Three gravitating masses, 1, 3 and 4

In the 3D continuum (ħ = 1), three particles with masses 1, 3 and 4 have
H = p₁²/2 + p₂²/6 + p₃²/8 − 3/r₁₂ − 4/r₁₃ − 12/r₂₃.
E is the bottom of the spectrum at zero total momentum.

Final and intermediate bounds are rounded outwards (lower ones down, upper ones up), with their coefficients rounded in the safe direction and the minima after the result to the nearest. Gaps come from the printed bounds.

1. Pairs. If the momentum k is conjugate to a separation r, then ak² − g/r is a hydrogen atom, so at least −g²/(4a). A sum of such terms is at least the sum of their minima. If each particle splits its kinetic energy equally among its pairs, they get a = 1/3, 5/16, 7/48, and E ≥ −(9/(1/3) + 16/(5/16) + 144/(7/48))/4 = −37297/140 ≥ −266.5.

2. Pairs at zero total momentum. Each of these momenta is conjugate to its pair's separation, and is squared using p₁ + p₂ + p₃ = 0:
k₁₂ = 0.95p₁ − p₂/20, k₁₂² = 0.95p₁² + p₂²/20 − 0.0475p₃²
k₁₃ = 0.96p₁ − p₃/25, k₁₃² = 0.96p₁² − 0.0384p₂² + p₃²/25
k₂₃ = 0.57p₂ − 0.43p₃, k₂₃² = −0.2451p₁² + 0.57p₂² + 0.43p₃²
The kinetic energy is at least 0.27k₁₂² + 0.327k₁₃² + 0.29k₂₃², term by term:
p₁²: 0.95·0.27 + 0.96·0.327 − 0.2451·0.29 ≤ 1/2
p₂²: 0.05·0.27 − 0.0384·0.327 + 0.57·0.29 ≤ 1/6
p₃²: −0.0475·0.27 + 0.04·0.327 + 0.43·0.29 ≤ 1/8
So E ≥ −(9/0.27 + 16/0.327 + 144/0.29)/4 ≥ −144.8.

3. Local energy. The positive ψ = exp(−9r₁₂/4 − 3.2r₁₃ − 144r₂₃/7) cancels every 1/r, and by Barta's inequality E is at least the least value of
Hψ/ψ = −27/8 − 6.4 − 864/7 − 7.2·cos θ₁ − (108/7)·cos θ₂ − (576/35)·cos θ₃,
where θᵢ is the triangle's angle at i. With unit vectors eᵢ along the opposite sides, taken round the triangle, Σ wᵢ cos θᵢ = w₁w₂w₃(Σ 1/wᵢ² − |Σ eᵢ/wᵢ|²)/2. Here that vector's length is at least 5/36 − 35/576 − 7/108 ≥ 0, so the cosine terms are largest on a line with particle 1 in the middle, where they give 576/35 + 108/7 − 7.2 = 864/35. So E ≥ −157.9.

4. A trial state. Any state's mean energy bounds E from above. Put r₁₂ = x + y, r₁₃ = x + z, r₂₃ = y + z, with volume r₁₂r₁₃r₂₃ dx dy dz. For the weight exp(−αx − βy − γz), let Π = αβγ. In units of 1/Π³, the overlap (the integral of 1) is 2(α + β + γ)(αβ + αγ + βγ) − 4Π, and the integral of 1/r₁₂ is 2α²β² + (α + β + γ)Π. By parts, ψ = e^(−F) has ⟨p²⟩ = ⟨∇²F⟩/2. Take ψ = exp(−r₁₂/2 − r₁₃/2 − 7r₂₃/2).
ψ² has (α, β, γ) = (2, 8, 8), Π = 128 and overlap 2·18·96 − 4·128 = 2944. 1/r₁₂ gives 2·16² + 2304 = 2816, 1/r₁₃ gives 2·16² + 2304 = 2816 and 1/r₂₃ gives 2·64² + 2304 = 10496.
Then p₁² gives (1/2)·2816 + (1/2)·2816 = 2816, p₂² gives (1/2)·2816 + (7/2)·10496 = 38144 and p₃² gives (1/2)·2816 + (7/2)·10496 = 38144. The kinetic energy is (1/2)·2816 + (1/6)·38144 + (1/8)·38144 = 37600/3 and the net attraction is 3·2816 + 4·2816 + 12·10496 = 145664.
Multiplying the exponents by λ gives ⟨H⟩ ≤ 4.2573λ² − 49.478λ. At λ ≈ 5.811, E ≤ −49.478²/(4·4.2573) ≤ −143.7.

Result: −144.8 ≤ E ≤ −143.7. Relative to the trial state's total binding, 143.7, the gaps are 85.5% (equal shares), 0.77% (tuned shares) and 9.9% (local energy). A large basis gives −143.9 (uncertified), 0.9 above the lower bound and 0.2 below the upper.

In the trial state at λ = 5.811, ⟨p₁²⟩ ≈ 32.300, ⟨p₂²⟩ ≈ 437.51 and ⟨p₃²⟩ ≈ 437.51. The pair terms of step 2 then average:
12: 0.27·31.779 − 3·5.5583 ≈ −8.1, against the minimum −8.3
13: 0.327·31.708 − 4·5.5583 ≈ −11.9, against the minimum −12.2
23: 0.29·429.59 − 12·20.717 ≈ −124.0, against the minimum −124.1

Second case. Three particles with masses 1, 3 and 4 have
H = p₁²/2 + p₂²/6 + p₃²/8 − 1/r₁₂ − 1/r₁₃ − 1/r₂₃.

1. Pairs. If each particle splits its kinetic energy equally among its pairs, they get a = 1/3, 5/16, 7/48, and E ≥ −(1/(1/3) + 1/(5/16) + 1/(7/48))/4 = −457/140 ≥ −3.265.

2. Pairs at zero total momentum.
k₁₂ = 3p₁/4 − p₂/4, k₁₂² = 3p₁²/4 + p₂²/4 − 3p₃²/16
k₁₃ = 0.8p₁ − p₃/5, k₁₃² = 0.8p₁² − 0.16p₂² + p₃²/5
k₂₃ = p₂/2 − p₃/2, k₂₃² = −p₁²/4 + p₂²/2 + p₃²/2
The kinetic energy is at least 8k₁₂²/21 + 25k₁₃²/72 + 16k₂₃²/63, term by term:
p₁²: (3/4)(8/21) + 0.8·(25/72) − (1/4)(16/63) = 1/2
p₂²: (1/4)(8/21) − 0.16·(25/72) + (1/2)(16/63) = 1/6
p₃²: −(3/16)(8/21) + 0.2·(25/72) + (1/2)(16/63) = 1/8
So E ≥ −(1/(8/21) + 1/(25/72) + 1/(16/63))/4 ≥ −2.361.

3. Local energy. The positive ψ = exp(−3r₁₂/4 − 0.8r₁₃ − 12r₂₃/7) cancels every 1/r, and by Barta's inequality E is at least the least value of
Hψ/ψ = −3/8 − 0.4 − 6/7 − 0.6·cos θ₁ − (3/7)·cos θ₂ − (12/35)·cos θ₃,
where θᵢ is the triangle's angle at i. Dropping the square leaves (0.6·(3/7)/(12/35) + 0.6·(12/35)/(3/7) + (3/7)·(12/35)/0.6)/2 = 7227/9800. So E ≥ −2.370.

4. A trial state. Take ψ = exp(−3r₁₂/2 − 3r₁₃/2 − 7r₂₃/2).
ψ² has (α, β, γ) = (6, 10, 10), Π = 600 and overlap 2·26·220 − 4·600 = 9040. 1/r₁₂ gives 2·60² + 15600 = 22800, 1/r₁₃ gives 2·60² + 15600 = 22800 and 1/r₂₃ gives 2·100² + 15600 = 35600.
Then p₁² gives (3/2)·22800 + (3/2)·22800 = 68400, p₂² gives (3/2)·22800 + (7/2)·35600 = 158800 and p₃² gives (3/2)·22800 + (7/2)·35600 = 158800. The kinetic energy is (1/2)·68400 + (1/6)·158800 + (1/8)·158800 = 241550/3 and the net attraction is 22800 + 22800 + 35600 = 81200.
Multiplying the exponents by λ gives ⟨H⟩ ≤ 8.9068λ² − 8.9823λ. At λ ≈ 0.5042, E ≤ −8.9823²/(4·8.9068) ≤ −2.264.

Result: −2.361 ≤ E ≤ −2.264. Relative to the trial state's total binding, 2.264, the gaps are 44.2% (equal shares), 4.3% (tuned shares) and 4.7% (local energy). A large basis gives −2.267 (uncertified).

In the trial state at λ = 0.5042, ⟨p₁²⟩ ≈ 1.9235, ⟨p₂²⟩ ≈ 4.4657 and ⟨p₃²⟩ ≈ 4.4657. The pair terms of step 2 then average:
12: (8/21)·1.7217 − 1.2717 ≈ −0.616, against the minimum −0.656
13: (25/72)·1.7174 − 1.2717 ≈ −0.675, against the minimum −0.720
23: (16/63)·3.9848 − 1.9856 ≈ −0.974, against the minimum −0.984